How much do the electrons of La⁸⁺ repel?

La⁸⁺ (indium-like lanthanum) has 49 electrons and a fixed nucleus, with H = Σᵢ(−½∇ᵢ² − 57/rᵢ) + W (continuum, nonrelativistic, atomic units), where W sums 1/rᵢⱼ over 1176 pairs. Bound ⟨W⟩ and ⟨Σ1/rᵢ⟩ in an exact ground state, of energy E.

Bounds are rounded outwards (lower ones down, upper ones up). The gap and percentages come from the printed numbers.

The Hartree–Fock determinant [Kr] 4d¹⁰ 5s² 5p ²P° gives E ≤ −8206. So for any number t, a lower bound L on H + tW gives, in the ground state, t⟨W⟩ ≥ L − E ≥ L + 8206. Smearing the 49 electrons to Gaussians of width s lowers their repulsion, and their difference from a screening charge (charges q shaped like exp(−r²/a²)) has a positive Coulomb energy. Dropping that square gives Onsager's inequality W ≥ Σᵢu(rᵢ) − D, with u(r) = maxₛ[Σq erf(r/√(a² + s²))/r − 1/(√(2π)s)] and D = ΣΣqq′/√(π(a² + a′²)). That leaves independent electrons, whose lowest levels we add up. At t = 0, (q, a) = (1.9, 0.027), (6.2, 0.079), (17.2, 0.21), (23.3, 0.65) gives D ≤ 3000.11 (the unrounded sum of self-energies near 53.3, 194, 562, 333 and cross terms near 159, 174, 76.8, 536, 249, 662). At a few radii, with one term for each Gaussian and the smeared electron's self-energy last, adding the terms as rounded:

r | best s | u(r) | screened charge 57 − ru
0.02 | 0.019 | 58 + 84 + 92 + 40 − 21 = 253 | 51.9
0.05 | 0.028 | 35.4 + 74.5 + 89.9 + 40.3 − 14.2 = 225.9 | 45.7
0.1 | 0.044 | 18.9 + 54.7 + 84.3 + 40.0 − 9.1 = 188.8 | 38.1
0.2 | 0.072 | 9.5 + 30.7 + 68.6 + 39.0 − 5.5 = 142.3 | 28.5
0.5 | 0.17 | 3.80 + 12.40 + 34.09 + 32.97 − 2.35 = 80.91 | 16.5
1 | 0.33 | 1.90 + 6.20 + 17.19 + 22.08 − 1.21 = 46.16 | 10.8
2 | 0.81 | 0.95 + 3.10 + 8.59 + 11.57 − 0.49 = 23.72 | 9.6

Lower bounds on the filled levels of −½∇² − 57/r + u are 1s² −1377.52, 2s² −219.21, 2p⁶ −208.40, 3s² −50.86, 3p⁶ −46.03, 3d¹⁰ −36.77, 4s² −13.63, 4p⁶ −11.79, 4d¹⁰ −8.48, 5s² −5.16, 5p −4.56, so E ≥ −5387.14 − 3000.11 ≥ −8388. That gap, 182 or 2.2% of the upper bound's size, gets divided by t, so t can't be small, while a large t distorts the atom.

The ground state's kinetic energy is |E| (virial theorem), so rescaling it gives the sharper 2|E| − t⟨W⟩ ≤ 2√(|E||L|). As |E| − √(|E||L|) grows with |E| here, 8206 may stand for |E|. The table shows both versions.

t | L | ⟨W⟩, plain | ⟨W⟩, rescaled
−1 | −11880 | ≤ 3674 | ≤ 3336
−0.95 | −11673 | ≤ 3650 | ≤ 3329
−0.7 | −10687 | ≤ 3545 | ≤ 3311
−0.5 | −9958 | ≤ 3504 | ≤ 3335
−0.3 | −9285 | ≤ 3597 | ≤ 3486
−0.2 | −8970 | ≤ 3820 | ≤ 3735
−0.1 | −8670 | ≤ 4640 | ≤ 4577
0.1 | −8124 | ≥ 820 | ≥ 822
0.2 | −7876 | ≥ 1650 | ≥ 1666
0.3 | −7649 | ≥ 1856 | ≥ 1889
0.5 | −7262 | ≥ 1888 | ≥ 1945
0.7 | −6955 | ≥ 1787 | ≥ 1861
1 | −6571 | ≥ 1635 | ≥ 1725

At t = −0.7, with u and D multiplied by 0.3, (q, a) = (1.7, 0.025), (6.4, 0.072), (15.4, 0.17), (25.5, 0.38) gives 0.3D ≤ 1235.01 (the unrounded sum of self-energies near 13.8, 68.1, 167, 205 and cross terms near 48.3, 51.6, 38.5, 181, 143, 319) and, per electron, the lower bounds 1s² −1535.43, 2s² −337.88, 2p⁶ −333.88, 3s² −132.65, 3p⁶ −130.54, 3d¹⁰ −126.61, 4s² −68.66, 4p⁶ −67.56, 4d¹⁰ −65.55, 4f³ −62.96, so H + tW ≥ −9451.60 − 1235.01 ≥ −10687. Hence ⟨W⟩ ≤ 2(8206 − √(8206 × 10687))/(−0.7) ≤ 3311.

At t = 0.5, with u and D multiplied by 1.5, (q, a) = (2.2, 0.029), (7.4, 0.093), (18.8, 0.29), (10.7, 1.2) gives 1.5D ≤ 2955.22 (the unrounded sum of self-energies near 99.9, 352, 729, 57.1 and cross terms near 283, 240, 33.2, 773, 111, 276) and, per electron, the lower bounds 1s² −1313.97, 2s² −178.41, 2p⁶ −164.20, 3s² −28.31, 3p⁶ −22.82, 3d¹⁰ −12.51, 4s² −3.35, 4p⁶ −1.85, 13 at the edge of the continuum −0.01, so H + tW ≥ −4306.53 − 2955.22 ≥ −7262. Hence ⟨W⟩ ≥ 2(8206 − √(8206 × 7262))/0.5 ≥ 1945.

So 1945 ≤ ⟨W⟩ ≤ 3311, around the determinant's 2826. The width is 48% of that value and 7.5 times the energy gap, and rescaling removed 15% of the plain interval. The virial theorem also gives 57⟨Σ1/rᵢ⟩ = ⟨W⟩ + 2|E|, so ⟨Σ1/rᵢ⟩ is between (1945 + 16412)/57 ≥ 322 and (3311 + 16776)/57 ≤ 353. The determinant has 2 × 56.5 + 2 × 13.0 + 6 × 13.0 + 2 × 4.8 + 6 × 4.8 + 10 × 4.6 + 2 × 2.0 + 6 × 1.9 + 10 × 1.7 + 2 × 0.9 + 1 × 0.8 ≈ 336, subshell by subshell. The ratio of repulsion to nuclear attraction, ⟨W⟩/(⟨W⟩ + 2|E|), lies between 0.103 and 0.168.